A particle in a polyomino of 17 squares

· · A B ·
C D E F G
H I J K L
M N O P ·
Q · · · ·

A to Q are unit squares. Bound the lowest eigenvalue λ of the continuum −∇² in the lettered region, with ψ = 0 on its walls. Is the five-point finite-difference eigenvalue a bound here?

Bounds are rounded outwards (lower ones down, upper ones up). Gaps and percentages come from the printed bounds.

Enlarging the region lowers λ, so the enclosing 5×5 box gives λ ≥ π²(1/25 + 1/25) ≥ 0.7895. Rounding it into a disc of the same area 17 also lowers it (Faber–Krahn), so λ ≥ 2.4048²π/17 ≥ 1.068. Along a wall-to-wall chord of length ℓ, the kinetic energy is at least π²/ℓ² per unit probability. Summed over the axis-parallel chords through a point, 1/ℓ² is 1/25 + 1/16 = 41/400 in C, E, F, H, J and K; 1/16 + 1/16 = 1/8 in M, O and P; 1/25 + 1/9 = 34/225 in D and I; 1/16 + 1/9 = 25/144 in N; 1/25 + 1/4 = 29/100 in G and L; 1/16 + 1/4 = 5/16 in A and B; and no less in Q. So λ ≥ 41π²/400 ≥ 1.011.

The inscribed 4×3 rectangle CDEFHIJKMNOP gives λ ≤ 25π²/144 ≤ 1.714. A better trial state mixes the normalized ground states of three rectangles, each extended by zero: u₁ on CDEFHIJKMNOP (4×3, level 1.714), u₂ on CDEFGHIJKL (5×2, level 2.863) and u₃ on ABEFJKOP (2×4, level 3.085). Where they overlap, (∫uᵢuⱼ, ∫∇uᵢ·∇uⱼ) is (0.753, 1.13) for u₁u₂; (0.534, 0.660) for u₁u₃; (0.626, 0.634) for u₂u₃. These are rounded to the safe side, and ψ = 5u₁ + u₂ + u₃ has ∫ψ² ≥ 41.122 and ∫|∇ψ|² ≤ 67.966, so λ ≤ 1.653.

Hersch's method gives each shared edge its own number p, and adds p∫ψ² over that edge to the energy on one side and −p∫ψ² on the other, which changes nothing in total. Each square then separates into intervals with these Robin coefficients at their ends (∞ at walls), and λ is at least the lowest square's level. The table gives each interval's two coefficients and its ground state, with rounded constants and coordinates measured within the square, and adds up the exact levels, each rounded down.

square | x ends: ground state | y ends: ground state | level ≥
A | (∞, 0.16): sin(1.67x) | (−1.43, ∞): sinh(1.19(1−y)) | 2.777 − 1.407 = 1.370
B | (−0.16, ∞): sin(1.46(1−x)) | (−1.25, ∞): sinh(0.888(1−y)) | 2.136 − 0.789 = 1.347
C | (∞, −0.91): sin(0.515x) | (−0.6, ∞): sin(1.05(1−y)) | 0.265 + 1.108 = 1.373
D | (0.91, −0.62): sinh(0.500x + 0.62) | (−0.4, ∞): sin(1.26(1−y)) | −0.251 + 1.598 = 1.347
E | (0.62, 0.21): cos(0.862x − 0.62) | (−0.24, 1.43): sin(0.774(1−y) + 0.50) | 0.743 + 0.599 = 1.342
F | (−0.21, 1.32): sin(0.775(1−x) + 0.53) | (−0.09, 1.25): cos(0.863y + 0.10) | 0.600 + 0.744 = 1.344
G | (−1.32, ∞): sinh(1.01(1−x)) | (−0.04, ∞): sin(1.54(1−y)) | −1.024 + 2.386 = 1.362
H | (∞, −0.91): sin(0.515x) | (0.59, 0.6): cos(1.04y − 0.52) | 0.265 + 1.080 = 1.345
I | (0.91, −0.21): cos(0.641x − 0.96) | (0.63, 0.4): cos(0.968y − 0.58) | 0.410 + 0.937 = 1.347
J | (0.21, 0.32): cos(0.711x − 0.29) | (0.71, 0.24): cos(0.916y − 0.66) | 0.504 + 0.838 = 1.342
K | (−0.32, 1.37): sin(0.670(1−x) + 0.46) | (1.09, 0.09): cos(0.949y − 0.85) | 0.449 + 0.900 = 1.349
L | (−1.37, ∞): sinh(1.09(1−x)) | (∞, 0.04): sin(1.60y) | −1.196 + 2.546 = 1.350
M | (∞, −0.64): sin(1.00x) | (2.93, −0.59): sin(0.583y + 0.20) | 1.005 + 0.339 = 1.344
N | (0.64, −0.17): cos(0.558x − 0.85) | (∞, −0.63): sin(1.02y) | 0.311 + 1.031 = 1.342
O | (0.17, 0.39): cos(0.724x − 0.23) | (∞, −0.71): sin(0.906y) | 0.524 + 0.821 = 1.345
P | (−0.39, ∞): sin(1.27(1−x)) | (∞, −1.09): sinh(0.524y) | 1.622 − 0.275 = 1.347
Q | (∞, ∞): sin(πx) | (∞, −2.93): sinh(2.91y) | 9.869 − 8.485 = 1.384

Hence λ ≥ 1.342, set by E, J and N. Subdividing tightens this. Each row below uses the optimal p on its grid for the lower bound, and Rayleigh–Ritz with piecewise biquadratic functions for the upper one. Graded parts grow as 1:3:5:… from both ends.

parts per side | numbers p | functions | lower | upper | gap/upper | time
1 | 24 | 49 | 1.346 | 1.434 | 6.1% | 10 ms
2 equal | 116 | 233 | 1.380 | 1.425 | 3.2% | 30 ms
4 equal | 504 | 1009 | 1.400 | 1.421 | 1.5% | 60 ms
8 equal | 2096 | 4193 | 1.4106 | 1.4196 | 0.63% | 0.2 s
8 graded | 2096 | 4193 | 1.4140 | 1.4189 | 0.35% | 0.2 s
16 graded | 8544 | 17089 | 1.4173 | 1.4187 | 0.099% | 1.2 s

The certificate's 1.342 closes 78% of the gap between Faber–Krahn's 1.068 and the upper bound 1.4187.

On a box, the five-point Laplacian always underestimates λ. On this region it gives, in floating point:

spacing | inner points | eigenvalue | verdict
1/2 | 49 | 1.4538 | too high
1/3 | 124 | 1.4435 | too high
1/4 | 233 | 1.4371 | too high
1/6 | 553 | 1.4303 | too high
1/8 | 1009 | 1.4269 | too high
1/12 | 2329 | 1.4237 | too high
1/16 | 4193 | 1.4222 | too high
1/24 | 9553 | 1.4207 | too high

So it is not a lower bound here.